Bound states of a network with ten attractive vertices and one lead

The wires are AB, BC, BH, CD, CE, DF, DG, FI, GH, GJ, IL, JK of length 1. A half-infinite lead starts at J. A continuous ψ has the energy ∫ψ′² + Σαψ(vertex)², with α = −2 at A, B, C, E, F, H, I, J, K and L; α = 0 at D and G. Count the levels λ = −κ² below the continuum, and bound them.

Bounds on λ and κ are rounded outwards (lower ones down, upper ones up), and for the supersolution κ coth κℓ is rounded down and κ/sinh κℓ up. Percentages and factors come from the printed bounds, and are rounded up.

For given vertex values, named after the vertices, the least energy is approached with ψ linear on the wires and nearly constant on the leads:

−A² + B² + C² + 3D² − E² + 3G² − K² − L² − 2AB − 2BC − 2BH − 2CD − 2CE − 2DF − 2DG − 2FI − 2GH − 2GJ − 2IL − 2JK
= −(A + B)² − (E + C)² − (K + J)² + (J − G)² − (L + I)² + (I − F)² − (F + D)² + 2(B − C/2 − H/2)² + (3/2)(C − 2D/3 − H/3)² + (10/3)(D − 3G/10 − H/10)² + (17/10)(G − 11H/17)² − (24/17)H².

With six negative squares, there are exactly six negative levels.

Cutting every wire at its midpoint lowers all levels, and forcing ψ = 0 at a vertex's neighbours raises the lowest. Either way, each attractive vertex is left at the centre of a star, whose κ solves one equation.

vertex | cut star | pinned star
A, E, K, L | κ[tanh(κ/2)] = 2, κ ≤ 2.4 | κ[coth(κ)] = 2, κ ≥ 1.91
B, C | κ[3 tanh(κ/2)] = 2, κ ≤ 1.223 | unbound: Σ1/ℓ = 3 ≥ 2
F, H, I | κ[2 tanh(κ/2)] = 2, κ ≤ 1.544 | unbound: Σ1/ℓ = 2 ≥ 2
J | κ[1 + 2 tanh(κ/2)] = 2, κ ≤ 1.028 | unbound: Σ1/ℓ = 2 ≥ 2

So −5.76 ≤ λ₁ ≤ −3.64.

For given vertex values, the least energy plus κ²∫ψ² is a quadratic form. Its matrix Q has the diagonal α + κ×(leads) + Σκ coth κℓ and the off-diagonals −κ/sinh κℓ. At κ = 2.07, (κ coth κℓ, κ/sinh κℓ) is (2.136, 0.531) for ℓ = 1. Rounded down and applied to (4, 1, 1, 1, 4, 4, 1, 1, 13, 1, 4, 51), Q gives

A: 0.136×4 − 0.531×1 = 0.013
B: 4.408×1 − 0.531×(4 + 1 + 1) = 1.222
C: 4.408×1 − 0.531×(1 + 1 + 4) = 1.222
D: 6.408×1 − 0.531×(1 + 4 + 1) = 3.222
E: 0.136×4 − 0.531×1 = 0.013
F: 2.272×4 − 0.531×(1 + 13) = 1.654
G: 6.408×1 − 0.531×(1 + 1 + 1) = 4.815
H: 2.272×1 − 0.531×(1 + 1) = 1.21
I: 2.272×13 − 0.531×(4 + 51) = 0.331
J: 4.342×1 − 0.531×(1 + 4) = 1.687
K: 0.136×4 − 0.531×1 = 0.013
L: 0.136×51 − 0.531×13 = 0.033

Such a positive vector with no negative row (a supersolution) makes Q positive semidefinite, so λ₁ ≥ −4.2849. In general Q has one negative pivot for each level below −κ². Take the pivots from A to L.

At κ = 2.066 they are 0.133, 2.28, 4.28, 6.33, 0.067, 2.22, 6.35, 2.09, 2.14, 4.29, 0.067, 0.0011, and at 2.065 the negative one is L's −7.0×10⁻⁵, so −4.2684 ≤ λ₁ ≤ −4.2642.
At κ = 2.011 they are 0.084, 0.692, 3.82, 6.17, 0.0047, 2.11, 6.19, 0.758, 2.03, 4.13, 0.012, −0.064, and at 2.01 the negative ones are H's −0.0023 and L's −0.051, so −4.0442 ≤ λ₂ ≤ −4.0401.
At κ = 2 they are 0.075, 0.149, 2.19, 6.08, −0.068, 2.10, 6.18, 2.21, 2.00, 4.10, 0.00045, −0.077, and at 1.999 the negative ones are E's −0.26, K's −0.00057 and L's −0.078, so −4.0000 ≤ λ₃ ≤ −3.9960.
At κ = 1.991 they are 0.067, −0.405, 4.96, 6.14, 0.0041, 2.08, 6.14, 0.957, 1.98, 4.07, −0.0087, −0.088, and at 1.99 the negative ones are B's −0.47, H's −0.68, K's −0.0097 and L's −0.089, so −3.9641 ≤ λ₄ ≤ −3.9601.
At κ = 1.018 they are −0.676, 3.03, 1.73, 3.56, −1.14, 0.455, 3.70, 0.185, −1.03, 1.30, −1.23, 0.0048, and at 1.017 the negative ones are A's −0.68, E's −1.1, I's −1.0, K's −1.2 and L's −0.0016, so −1.0364 ≤ λ₅ ≤ −1.0342.
At κ = 0.906 they are −0.740, 2.81, 1.51, 3.27, −1.33, 0.299, 3.40, −0.033, −0.401, 8.83, −0.827, 0.014, and at 0.905 the negative ones are A's −0.74, E's −1.3, H's −0.035, I's −0.49, K's −0.85 and L's −0.014, so −0.8209 ≤ λ₆ ≤ −0.8190.

Against those upper bounds, κ² of the deepest cut stars overstates the binding energies by at most 36%, 43%, 45%, 46%, a factor of 2.4 and a factor of 3.0, and the supersolution, with κ set just above the numerical ground state's, overstates the first by at most 0.49%.

With R the inverse of the zero-energy form's matrix, changing one α by −1/Rᵥᵥ makes that form singular, and a level passes through zero.

vertex | α | Rᵥᵥ | the count becomes
A | −2 | −17/24 | 5 for α ≥ −10/17 ≈ −0.588
B | −2 | 7/24 | 7 for α < −38/7 ≈ −5.43
C | −2 | 5/8 | 7 for α < −18/5
D | 0 | 7/24 | 7 for α < −24/7 ≈ −3.43
E | −2 | −3/8 | 5 for α ≥ 2/3
F | −2 | −17/24 | 5 for α ≥ −10/17 ≈ −0.588
G | 0 | 7/24 | 7 for α < −24/7 ≈ −3.43
H | −2 | −17/24 | 5 for α ≥ −10/17 ≈ −0.588
I | −2 | 7/24 | 7 for α < −38/7 ≈ −5.43
J | −2 | 31/24 | 7 for α < −86/31 ≈ −2.77
K | −2 | 7/24 | 7 for α < −38/7 ≈ −5.43
L | −2 | −17/24 | 5 for α ≥ −10/17 ≈ −0.588